13 repelling beads joined by 12 springs into a star with arms of 1, 1, 2, 2, 2 and 4 springs

Classical beads a to m move in three dimensions. Each of the springs ab, bc, cd, ce, cf, ch, cj, fg, hi, jk, kl, lm has the energy r²/2, and each of the 78 pairs of beads adds 1/r, r being their distance. Springs can cross. Enclose the lowest energy E₀.

Bounds are rounded outwards (lower ones down, upper ones up), the best c down, and energies in other dimensions up. Unless stated otherwise, gaps come from the printed bounds.

For any w > 0, 1/r ≥ m(w) − wr²/2 with m = (3/2)w^(1/3), and equality at w = 1/r³. Giving each pair a weight w leaves Σ m(w) plus a quadratic form in the positions, with the matrix Ω = L − L(w), where L is the springs' graph Laplacian and L(w) that of the weights. So Ω ⪰ 0 proves E₀ ≥ Σ m(w).

Equal weights. The degrees are 1, 2, 6, 1, 1, 2, 1, 2, 1, 2, 2, 2, 1, and det(λ − L) = λ(λ − 1)²(λ² − 3λ + 1)²(λ⁶ − 16λ⁵ + 91λ⁴ − 234λ³ + 274λ² − 122λ + 13). Its lowest nonzero root, 0.1522, must cover the eigenvalue 13w of L(w), so w = 0.0117 (rounded down) and E₀ ≥ 26.56.

Paths. There are 12, 21, 22, 12, 8, 3 pairs at graph distances D = 1, 2, 3, 4, 5, 6. Try w = c/D³. By Cauchy–Schwarz a pair's r² is at most D times the sum of r² along a shortest path, so it loads each spring there by c/D², shared equally among such paths. The loads, divided by c, are
cj: 1 + 6/4 + 9/9 + 9/16 + 8/25 + 3/36 = 4.4658
bc cf ch: 1 + 6/4 + 8/9 + 4/16 + 2/25 + 1/36 = 3.7467
jk: 1 + 2/4 + 7/9 + 9/16 + 8/25 + 3/36 = 3.2436
cd ce: 1 + 5/4 + 4/9 + 1/16 + 1/25 = 2.7969
kl: 1 + 2/4 + 2/9 + 6/16 + 8/25 + 3/36 = 2.5006
ab fg hi: 1 + 1/4 + 5/9 + 3/16 + 1/25 + 1/36 = 2.0608
lm: 1 + 1/4 + 1/9 + 1/16 + 5/25 + 3/36 = 1.7069
Loads up to 1 keep Ω ⪰ 0, so c ≈ 0.2239. The unrounded c gives m ≈ 0.9109, 0.4554, 0.3036, 0.2277, 0.1822, 0.1518 and E₀ ≥ 31.81. Testing Ω directly allows c = 0.3359, for 36.42.

Free weights. E is convex in the Gram matrix of the beads, so its minimum in 12 dimensions is easy to find, and its unrounded distances give the best w, here rounded down.
pairs | D | r | w | m | r in 3D
ab fg hi | 1 | 1.241 | 0.523 | 1.2085 | 1.24–1.25
bc cf ch | 1 | 1.706 | 0.201 | 0.8787 | 1.70–1.76
cd ce | 1 | 1.373 | 0.386 | 1.0922 | 1.35
cj | 1 | 1.898 | 0.146 | 0.7898 | 1.94
jk | 1 | 1.530 | 0.279 | 0.9802 | 1.54
kl | 1 | 1.353 | 0.403 | 1.1080 | 1.35
lm | 1 | 1.158 | 0.643 | 1.2947 | 1.16
ac cg ci | 2 | 2.946 | 0.039 | 0.5087 | 2.94–3.01
bd be df dh ef eh | 2 | 2.324 | 0.0796 | 0.6453 | 2.04–3.04
bf bh fh | 2 | 2.655 | 0.0534 | 0.5649 | 2.42–2.57
bj fj hj | 2 | 2.955 | 0.0387 | 0.5074 | 2.87–3.59
ck | 2 | 3.427 | 0.0248 | 0.4374 | 3.47
de | 2 | 2.150 | 0.1 | 0.6962 | 2.02
dj ej | 2 | 2.461 | 0.0671 | 0.6095 | 2.18
jl | 2 | 2.883 | 0.0417 | 0.5202 | 2.89
km | 2 | 2.511 | 0.0631 | 0.5972 | 2.51
ad ae dg di eg ei | 3 | 3.400 | 0.0254 | 0.4409 | 3.08–4.29
af ah bg bi fi gh | 3 | 3.702 | 0.0197 | 0.4051 | 3.43–3.61
aj gj ij | 3 | 4.029 | 0.0152 | 0.3716 | 3.90–4.80
bk fk hk | 3 | 4.324 | 0.0123 | 0.3463 | 4.23–5.09
cl | 3 | 4.781 | 0.00915 | 0.3137 | 4.83
dk ek | 3 | 3.821 | 0.0179 | 0.3924 | 3.51
jm | 3 | 4.041 | 0.0151 | 0.3708 | 4.05
ag ai gi | 4 | 4.580 | 0.0104 | 0.3274 | 4.22–4.41
ak gk ik | 4 | 5.256 | 0.00688 | 0.2853 | 5.10–6.27
bl fl hl | 4 | 5.606 | 0.00567 | 0.2675 | 5.51–6.42
cm | 4 | 5.938 | 0.00477 | 0.2525 | 5.98
dl el | 4 | 5.103 | 0.00752 | 0.2939 | 4.78
al gl il | 5 | 6.451 | 0.00372 | 0.2324 | 6.28–7.58
bm fm hm | 5 | 6.725 | 0.00328 | 0.2229 | 6.63–7.56
dm em | 5 | 6.224 | 0.00414 | 0.2409 | 5.89
am gm im | 6 | 7.517 | 0.00235 | 0.1994 | 7.34–8.71
Ω has the diagonal 0.299, 0.911, 4.323, 0.102, 0.102, 0.911, 0.299, 0.911, 0.299, 1.222, 1.137, 0.86, 0.249, and exact elimination finds only the positive pivots 0.299, 0.149, 0.683, 0.003, 0.003, 0.635, 0.0009, 0.557, 0.0008, 0.256, 0.166, 0.01. So E₀ ≥ 39.32. Weights of 14 digits (0.02 s) give 39.34, and with the best of 150 descents in 3D,
39.34 ≤ E₀ ≤ 39.68.

Relative to the upper bound, the gap is 33% with equal weights, 20% with paths, 8.2% with the best c and 0.86% with free weights. The relaxed optimum spans 5 dimensions (numerically), with Σx² = 69.2, 14.0, 14.0, 3.14, 2.31 along its principal axes. The trial has Σx² = 77.8, 13.9, 13.9. Of the gap, from unrounded values, 0.5% is the quadratic form Ω, and the tangents lose 99.5%, led by the rows of bd (42.3%), ad (19.9%) and bj (6.6%). The best energies found in 1D (59.54) and in 2D (40.52) obey the same bound.